Handy–Bessis bounds for a superconducting island with Josephson energy −8 cos φ + 2 cos 2φ − 6 cos 3φ

A superconducting island has H = 4n² + V in units of its charging energy e²/2C, with V = −8 cos φ + 2 cos 2φ − 6 cos 3φ. The phase φ has period 2π, and n = −i d/dφ counts Cooper pairs, with no cut-off. V has a local minimum of −12.0 at φ = 0; local minima of −4.00 at φ ≈ ±1.90; local maxima of 1.13 at φ ≈ ±1.12; a local maximum of 16.0 at φ = π. Bound the lowest level, E₀.

Bounds, including derived ones, are rounded outwards (lower ones down, upper ones up). Widths come from the printed numbers.

The lowest state has no node, so cₜ = ∫ψ cos tφ dφ are the moments of a positive measure. For a test function h, (H − E)h = R with
  R = −4h″ + (−8 cos φ + 2 cos 2φ − 6 cos 3φ − E)h.
At E = E₀, ∫Rψ dφ = 0. Taking h = cos tφ gives
  −3cₜ₊₃ + cₜ₊₂ − 4cₜ₊₁ + [4t² − E]cₜ − 4cₜ₋₁ + cₜ₋₂ − 3cₜ₋₃ = 0
With c₀ = 1, in terms of E, c₁ and c₂,
  c₃ = (−E − 8c₁ + 2c₂)/6
  c₄ = (−24 − E + 22c₁ − 6Ec₁ − 40c₂)/18
  c₅ = (−6 + 11E − 8c₁ − 6Ec₁ + 224c₂ − 18Ec₂)/54
  c₆ = (120 − 301E + 9E² − 2810c₁ + 138Ec₁ + 1136c₂ − 36Ec₂)/162
  c₇ = (−13632 − 685E + 18E² + 10336c₁ − 3444Ec₁ + 54E²c₁ − 24646c₂ + 540Ec₂)/486

Their Toeplitz matrix must be positive. Where that fails, some h has R > 0, which the integral above forbids at E₀. At E = −7,
  h = 6 + cos 3φ
  h″ = −9 cos 3φ
  R = 39 − 47 cos φ + 8 cos 2φ + 7 cos 3φ − 4 cos 4φ + cos 5φ − 3 cos 6φ
R is positive, with minimum 1.0 at φ = 0. As h > 0 too, the local energy E + R/h exceeds E, and E₀ > −7 (Barta).
At E = −4.47,
  h = 1074 + 1130 cos φ + 316 cos 2φ + 168 cos 3φ + 55 cos 4φ + 10 cos 5φ + 3 cos 6φ + cos 7φ
  h″ = −1130 cos φ − 1264 cos 2φ − 1512 cos 3φ − 880 cos 4φ − 250 cos 5φ − 108 cos 6φ − 49 cos 7φ
  R = 92.78 − 99.9 cos φ + 59.52 cos 2φ + 1.96 cos 3φ − 20.15 cos 4φ + 33.7 cos 5φ − 47.59 cos 6φ + 33.47 cos 7φ − 31 cos 8φ − 8 cos 9φ − 3 cos 10φ
R is positive, with minimum 3.9 at φ ≈ ±0.769. Also h > 0, so E₀ > −4.47.
At E = −4,
  h = −86 − 100 cos φ − 30 cos 2φ − 14 cos 3φ − 5 cos 4φ − cos 5φ
  h″ = 100 cos φ + 120 cos 2φ + 126 cos 3φ + 80 cos 4φ + 25 cos 5φ
  R = 68 − cos φ − 18 cos 2φ − 5 cos 3φ − 10 cos 4φ − 8 cos 5φ + 41 cos 6φ + 14 cos 7φ + 3 cos 8φ
R is positive, with minimum 8.3 at φ ≈ ±0.441. Here h < 0, so the local energy E + R/h is below E, and E₀ < −4.
At E = −4.42,
  h = −1055 − 1138 cos φ − 315 cos 2φ − 166 cos 3φ − 55 cos 4φ − 10 cos 5φ − 3 cos 6φ − cos 7φ
  h″ = 1138 cos φ + 1260 cos 2φ + 1494 cos 3φ + 880 cos 4φ + 250 cos 5φ + 108 cos 6φ + 49 cos 7φ
  R = 71.9 − 75.96 cos φ + 62.7 cos 2φ − 38.72 cos 3φ + 39.9 cos 4φ − 34.2 cos 5φ + 41.74 cos 6φ − 33.42 cos 7φ + 31 cos 8φ + 8 cos 9φ + 3 cos 10φ
R is positive, with minimum 3.8 at φ ≈ ±1.07. Here h < 0, so the local energy E + R/h is below E, and E₀ < −4.42.
The table has the best bounds found as more moments are used, each with an exactly checked h. Diagonalization guides the search for E. The interval's width is relative to the first excitation energy, E₁ − E₀ ≈ 7.22.

moments up to | largest parity block | E₀ | width | seconds
harmonic 4 | 3 | [−10.2, 2.3] | 1.7 | 0.02
harmonic 6 | 4 | [−6.2, −1.3] | 0.68 | 0.02
harmonic 8 | 5 | [−4.74, −4.15] | 0.082 | 0.02
harmonic 10 | 6 | [−4.460, −4.425] | 0.0048 | 0.03
harmonic 12 | 7 | [−4.4436, −4.4411] | 3.5×10⁻⁴ | 0.03
harmonic 14 | 8 | [−4.442424, −4.442337] | 1.2×10⁻⁵ | 0.04
harmonic 16 | 9 | [−4.4423820, −4.4423798] | 3.0×10⁻⁷ | 0.05
harmonic 20 | 11 | [−4.44238090, −4.44238089] | 1.4×10⁻⁹ | 0.08

E₀ is concave in the coefficient of cos φ in V, with slope ⟨cos φ⟩. The same method gives E₀ ≥ −4.7523038 at −8.4 and E₀ ≥ −4.1362378 at −7.6. The chords to E₀ ≤ −4.44238089 at −8 put ⟨cos φ⟩ in [0.7653, 0.7749], and diagonalization gives 0.7703.

Perturbation theory about the free island multiplies its lowest state by 1 + h₁ + h₂ + …, with
  h₁ = (48 cos φ − 3 cos 2φ + 4 cos 3φ)/24
  h₂ = (−87600 cos φ + 105600 cos 2φ − 8000 cos 3φ + 12225 cos 4φ − 624 cos 5φ + 400 cos 6φ)/115200
Its partial sums, of the terms as rounded, compare with the best bounds on E₀ as follows.

order | energy term | sum | (sum − nearer bound)/(E₁ − E₀)
0 and 1 | 0 | 0 | 0.62
2 | −8.625 | −8.6250 | −0.58
3 | 25/6 ≈ 4.1667 | −4.4583 | −0.0022
4 | ≈ 9.1090 | 4.6507 | 1.3
5 | ≈ −16.7656 | −12.1149 | −1.1
6 | ≈ −18.0786 | −30.1935 | −3.6

Let E* be the lowest level for V = −4 cos φ + 2 cos 2φ − 6 cos 3φ. With test functions h,
  R = −4h″ + (−4 cos φ + 2 cos 2φ − 6 cos 3φ − E)h
  −3cₜ₊₃ + cₜ₊₂ − 2cₜ₊₁ + [4t² − E]cₜ − 2cₜ₋₁ + cₜ₋₂ − 3cₜ₋₃ = 0
  c₃ = (−E − 4c₁ + 2c₂)/6
  c₄ = (−12 − E + 26c₁ − 6Ec₁ − 28c₂)/18
  c₅ = (6 + 5E − 40c₁ − 6Ec₁ + 248c₂ − 18Ec₂)/54
At E = −1.685,
  h = 1749 + 1147.5 cos φ + 152.8 cos 2φ + 259.4 cos 3φ + 58 cos 4φ + 3.2 cos 5φ + 5 cos 6φ + cos 7φ
  h″ = −1147.5 cos φ − 611.2 cos 2φ − 2334.6 cos 3φ − 928 cos 4φ − 80 cos 5φ − 180 cos 6φ − 49 cos 7φ
  R = 26.665 − 3.5625 cos φ − 7.632 cos 2φ − 4.411 cos 3φ − 3.17 cos 4φ + 1.392 cos 5φ − 0.175 cos 6φ + 16.885 cos 7φ − 6.6 cos 8φ − 14 cos 9φ − 3 cos 10φ
R is positive, with minimum 2.3 at φ ≈ ±0.613. Also h > 0, so E* > −1.685.
At E = −1.66,
  h = −1794 − 1186 cos φ − 160 cos 2φ − 266 cos 3φ − 60 cos 4φ − 3.4 cos 5φ − 5 cos 6φ − cos 7φ
  h″ = 1186 cos φ + 640 cos 2φ + 2394 cos 3φ + 960 cos 4φ + 85 cos 5φ + 180 cos 6φ + 49 cos 7φ
  R = 31.96 − 8.76 cos φ − 1.4 cos 2φ + 12.04 cos 3φ − 4.8 cos 4φ − 2.644 cos 5φ + 18.5 cos 6φ − 11.06 cos 7φ + 7.2 cos 8φ + 14 cos 9φ + 3 cos 10φ
R is positive, with minimum 3.2 at φ ≈ ±0.378. Here h < 0, so the local energy E + R/h is below E, and E* < −1.66.
Moments up to harmonic 20 put E* in [−1.67349361, −1.67349360], and E* − E₀ in [2.76888728, 2.76888730].